The best order of 9 unequal ions in a linear harmonic trap

9 classical particles move on the x axis: 4 of kind A (charge q = 1, trap energy 1.5x²), 4 of kind B (charge q = 2, trap energy 2x²) and 1 of kind C (charge q = 3, trap energy 0.5x²). A pair at distance r adds qq′/r. Find the order in the ground state, and enclose its energy E₀.

Bounds, including the cost of other orders, are rounded outwards (lower ones down, upper ones up), and the closest rival's energy down and its slack up. Percentages come from the printed bounds.

Clusters first. Write each trap energy as kx²/2. The k total 29, so Lagrange's identity bounds the trap energy below by Σ_pairs kk′r²/58, and each pair can be minimized alone.
pair | number | energy | best r | minimum
AA | 6 | (9/58)r² + 1/r | 1.477 | 1.0156
AB | 16 | (6/29)r² + 2/r | 1.691 | 1.7743
AC | 4 | (3/58)r² + 3/r | 3.072 | 1.4647
BB | 6 | (8/29)r² + 4/r | 1.935 | 3.1001
BC | 4 | (2/29)r² + 6/r | 3.517 | 2.5591
So E₀ ≥ 69.17. The sum of a triple's three such pair energies has the minimum (certified as below) AAA 3.399 (×4), AAB 5.005 (×24), AAC 4.090 (×6), BAB 7.171 (×24), BAC 5.923 (×16), BBB 10.376 (×4), BBC 8.560 (×6). Each pair lies in 7 triples, and dividing the total by 7 gives E₀ ≥ 73.99. The 126 clusters of 4, divided by 21, give 78.05. The 126 clusters of 5, divided by 35, give 81.49.

In a fixed order each pair energy is convex in x′ − x, so it lies above its tangent at trial positions, a constant force qq′/r². The particles then decouple. With G the net force on one from the others, minimizing kx²/2 − Gx gives E ≥ E_trial − Σ (kx − G)²/(2k) for that whole order. Take BBAAAABBC at −2.16, −1.32, −0.74, −0.32, 0.08, 0.49, 1.05, 1.86, 3.75. For each later particle, a row gives the distance, the pair energy and the force on that particle.
B₁ | 0.84, 4.7619, 5.669 | 1.42, 1.40845, 0.992 | 1.84, 1.08696, 0.591 | 2.24, 0.89286, 0.399 | 2.65, 0.75472, 0.285 | 3.21, 1.24611, 0.388 | 4.02, 0.99502, 0.248 | 5.91, 1.01523, 0.172
B₂ | 0.58, 3.44828, 5.945 | 1, 2, 2 | 1.4, 1.42857, 1.02 | 1.81, 1.10497, 0.61 | 2.37, 1.68776, 0.712 | 3.18, 1.25786, 0.396 | 5.07, 1.18343, 0.233
A₃ | 0.42, 2.38095, 5.669 | 0.82, 1.21951, 1.487 | 1.23, 0.81301, 0.661 | 1.79, 1.11732, 0.624 | 2.6, 0.76923, 0.296 | 4.49, 0.66815, 0.149
A₄ | 0.4, 2.5, 6.25 | 0.81, 1.23457, 1.524 | 1.37, 1.45985, 1.066 | 2.18, 0.91743, 0.421 | 4.07, 0.7371, 0.181
A₅ | 0.41, 2.43902, 5.949 | 0.97, 2.06186, 2.126 | 1.78, 1.1236, 0.631 | 3.67, 0.81744, 0.223
A₆ | 0.56, 3.57143, 6.378 | 1.37, 1.45985, 1.066 | 3.26, 0.92025, 0.282
B₇ | 0.81, 4.93827, 6.097 | 2.7, 2.22222, 0.823
B₈ | 1.89, 3.1746, 1.68
particle | G | kx | slack
B₁ | −8.744 | −8.64 | 0.0014
B₂ | −5.247 | −5.28 | 0.00014
A₃ | −1.949 | −2.22 | 0.012
A₄ | −1.182 | −0.96 | 0.0082
A₅ | 0.227 | 0.24 | 2.8×10⁻⁵
A₆ | 1.303 | 1.47 | 0.0046
B₇ | 4.374 | 4.2 | 0.0038
B₈ | 7.475 | 7.44 | 0.00015
C₉ | 3.743 | 3.75 | 2.5×10⁻⁵
The rows' pair energies sum to 12.16125 + 12.11087 + 6.96817 + 6.84895 + 6.44192 + 5.95153 + 7.16049 + 3.1746, and the trap adds 30.31620. The minimum for BBAAAABBC is therefore in [91.103, 91.134].

trial for BBAAAABBC | lower | upper | gap/E₀
equal spacing 0.7 from −2.5, matched to the equilibrium | −48 | 105 | 168%
equilibrium rounded to 0.1 | 90.43 | 91.21 | 0.86%
equilibrium rounded to 0.01 | 91.103 | 91.134 | 0.034%
equilibrium rounded to 0.001 | 91.13204 | 91.13248 | 0.00048%
Measured from the final upper bound, the cluster bounds leave 24%, 19%, 14% and 11%.

The closest rival, BBAAABABC, taken at −2.17, −1.33, −0.75, −0.33, 0.07, 0.61, 1.17, 1.84, 3.73, has the unbalanced forces −0.088, 0.008, 0.231, −0.315, 0.399, −0.294, −0.004, 0.068, −0.014, so it can't go below its energy less its slack, 91.512 − 0.065 = 91.447. Certifying all 318 orders (up to reflection) at their equilibria, in interval arithmetic, took 0.6 s. The table has the lowest 14 and the highest two.
rank | order | spacings | E, at least
1 | BBAAAABBC | 0.85, 0.58, 0.41, 0.40, 0.41, 0.57, 0.81, 1.89 | 91.13245
2 | BBAAABABC | 0.84, 0.58, 0.41, 0.41, 0.53, 0.56, 0.67, 1.89 | 91.510
3 | BBBAAAABC | 0.84, 0.72, 0.54, 0.40, 0.41, 0.44, 0.67, 1.88 | 91.532
4 | BBABAAABC | 0.84, 0.59, 0.54, 0.52, 0.41, 0.44, 0.67, 1.88 | 91.696
5 | BBAABAABC | 0.84, 0.58, 0.42, 0.52, 0.53, 0.44, 0.67, 1.88 | 91.697
6 | BABAAABBC | 0.71, 0.57, 0.54, 0.41, 0.41, 0.57, 0.81, 1.89 | 91.699
7 | BAABAABBC | 0.70, 0.45, 0.53, 0.53, 0.42, 0.57, 0.81, 1.89 | 92.049
8 | BABAABABC | 0.71, 0.57, 0.54, 0.41, 0.53, 0.56, 0.67, 1.89 | 92.088
9 | BAAAABBBC | 0.70, 0.45, 0.41, 0.40, 0.53, 0.70, 0.81, 1.89 | 92.20
10 | BAAABABBC | 0.70, 0.45, 0.42, 0.52, 0.53, 0.57, 0.81, 1.89 | 92.20
11 | BABABAABC | 0.71, 0.57, 0.55, 0.53, 0.53, 0.44, 0.67, 1.88 | 92.29
12 | BABBAAABC | 0.71, 0.57, 0.68, 0.52, 0.41, 0.44, 0.66, 1.88 | 92.34
13 | BBBAAABAC | 0.84, 0.72, 0.54, 0.41, 0.41, 0.58, 0.64, 1.73 | 92.42
14 | BAABABABC | 0.70, 0.45, 0.53, 0.53, 0.54, 0.56, 0.67, 1.89 | 92.45
317 | AAABCBBBA | 0.51, 0.43, 0.50, 0.72, 0.74, 0.66, 0.70, 0.63 | 115.55
318 | AABBCBBAA | 0.51, 0.54, 0.65, 0.73, 0.73, 0.65, 0.54, 0.51 | 116.35
The first equilibrium's energy is at most 91.13246. So 91.13245 ≤ E₀ ≤ 91.13246, and the ground state is BBAAAABBC. Any inequivalent order costs at least 0.37 more, about 0.41% of E₀.